Concavity between exact solutions for a sextic potential on the line

(a) A particle on the line has H = −d²/dx² + V with V = x⁶ + 6x⁴ + 14x²/3 (ħ²/2m = 1). E₀ is its lowest energy. Enclose E₀ using nearby potentials whose lowest states are known in closed form.
(b) As in (a), with V = 9x⁶ + 18x⁴ − 4x².

Bounds, including those on roots, are rounded outwards (lower ones down, upper ones up). Gaps and percentages come from the rounded numbers as printed.

(a) The ground state has no node, so work among even states. By symmetry all formulas are written for x > 0.

Let λ be the coefficient of x² in V, here 14/3. The lowest level E(λ) is a minimum of linear functions, so it is concave. With φ = e^(−x⁴/4 − 3x²/2),
  Hφ = [(λ − 6)x² + 3]φ
  H(x²φ) = [(λ − 2)x⁴ + 15x² − 2]φ
  H(x⁴φ) = [(λ + 2)x⁶ + 27x⁴ − 12x²]φ
At λ = 6 − 4N, H keeps polynomials of degree N in x², times φ. The N + 1 eigenfunctions so found have at most N nodes in x > 0, so they are the lowest.

N = 0, λ = 6: E = 3.

N = 1, λ = 2: the matrix [[3, −2], [−4, 15]] has the characteristic polynomial E² − 18E + 37, with lowest root 9 − 2√11, between 2.3667 and 2.3668.

N = 2, λ = −2: the matrix [[3, −2, 0], [−8, 15, −12], [0, −4, 27]] has the characteristic polynomial E³ − 45E² + 467E − 639, with lowest root between 1.6087 and 1.6088.

The chord from N = 0 to 1 lies under the curve, so E₀ ≥ (2/3)(3) + (1/3)(2.3667) ≥ 2.7889. The chord from N = 2 to 1, continued, lies over it: E₀ ≤ (5/3)(2.3668) − (2/3)(1.6087) ≤ 2.8722.

A trial state does better. Take ψ = (1 + 5x²/4)φ with φ = e^(−5x²/2), so that ψ′/φ = −25x³/4 − 5x/2. Averaging over the normalized φ², ⟨xⁿ⁺²⟩/⟨xⁿ⟩ = (n + 1)/10, so ⟨x²⟩ = 1/10, ⟨x⁴⟩ = 3/100, ⟨x⁶⟩ = 3/200, ⟨x⁸⟩ = 21/2000 and ⟨x¹⁰⟩ = 189/20000. Then
  norm = ⟨25x⁴/16 + 5x²/2 + 1⟩ = 3/64 + 1/4 + 1 = 83/64
  kinetic = ⟨625x⁶/16 + 125x⁴/4 + 25x²/4⟩ = 75/128 + 15/16 + 5/8 = 275/128
  potential = ⟨25x¹⁰/16 + 95x⁸/8 + 559x⁶/24 + 53x⁴/3 + 14x²/3⟩ = 189/12800 + 399/3200 + 559/1600 + 53/100 + 7/15 = 57043/38400
and E₀ ≤ (275/128 + 57043/38400)/(83/64) < 2.8021.

So 2.7889 ≤ E₀ ≤ 2.8021, a gap of 0.47% of the zero-point energy. Numerically (uncertified) E₀ ≈ 2.79979. On the same scale the lower bound misses it by 0.39%, and the upper bounds 2.8722 and 2.8021 by 2.6% and 0.083%.

(b) Let λ be the coefficient of x² in V, here −4. With φ = e^(−3x⁴/4 − 3x²/2),
  Hφ = [λx² + 3]φ
  H(x²φ) = [(λ + 12)x⁴ + 15x² − 2]φ
  H(x⁴φ) = [(λ + 24)x⁶ + 27x⁴ − 12x²]φ
At λ = −12N, H keeps polynomials of degree N in x², times φ.

N = 0, λ = 0: E = 3.

N = 1, λ = −12: the matrix [[3, −2], [−12, 15]] has the characteristic polynomial E² − 18E + 21, with lowest root 9 − 2√15, between 1.254 and 1.2541.

N = 2, λ = −24: the matrix [[3, −2, 0], [−24, 15, −12], [0, −12, 27]] has the characteristic polynomial E³ − 45E² + 339E + 513, with lowest root between −1.2871 and −1.287.

The chord from N = 0 to 1 lies under the curve, so E₀ ≥ (2/3)(3) + (1/3)(1.254) ≥ 2.418. The chord from N = 2 to 1, continued, lies over it: E₀ ≤ (5/3)(1.2541) − (2/3)(−1.2871) ≤ 2.9483.

A trial state does better. Take ψ = (1 + 5x²/2)φ with φ = e^(−27x²/8), so that ψ′/φ = −135x³/8 − 7x/4. Averaging over the normalized φ², ⟨xⁿ⁺²⟩/⟨xⁿ⟩ = 2(n + 1)/27, so ⟨x²⟩ = 2/27, ⟨x⁴⟩ = 4/243, ⟨x⁶⟩ = 40/6561, ⟨x⁸⟩ = 560/177147 and ⟨x¹⁰⟩ = 1120/531441. Then
  norm = ⟨25x⁴/4 + 5x² + 1⟩ = 25/243 + 10/27 + 1 = 358/243
  kinetic = ⟨18225x⁶/64 + 945x⁴/16 + 49x²/16⟩ = 125/72 + 35/36 + 49/216 = 317/108
  potential = ⟨225x¹⁰/4 + 315x⁸/2 + 74x⁶ − 2x⁴ − 4x²⟩ = 7000/59049 + 9800/19683 + 2960/6561 − 8/243 − 8/27 = 43600/59049
and E₀ ≤ (317/108 + 43600/59049)/(358/243) < 2.4936.

So 2.4180 ≤ E₀ ≤ 2.4936, a gap of 2.8% of the zero-point energy (2.69). Numerically (uncertified) E₀ ≈ 2.47629. On the same scale the lower bound misses it by 2.2%, and the upper bounds 2.9483 and 2.4936 by 18% and 0.64%.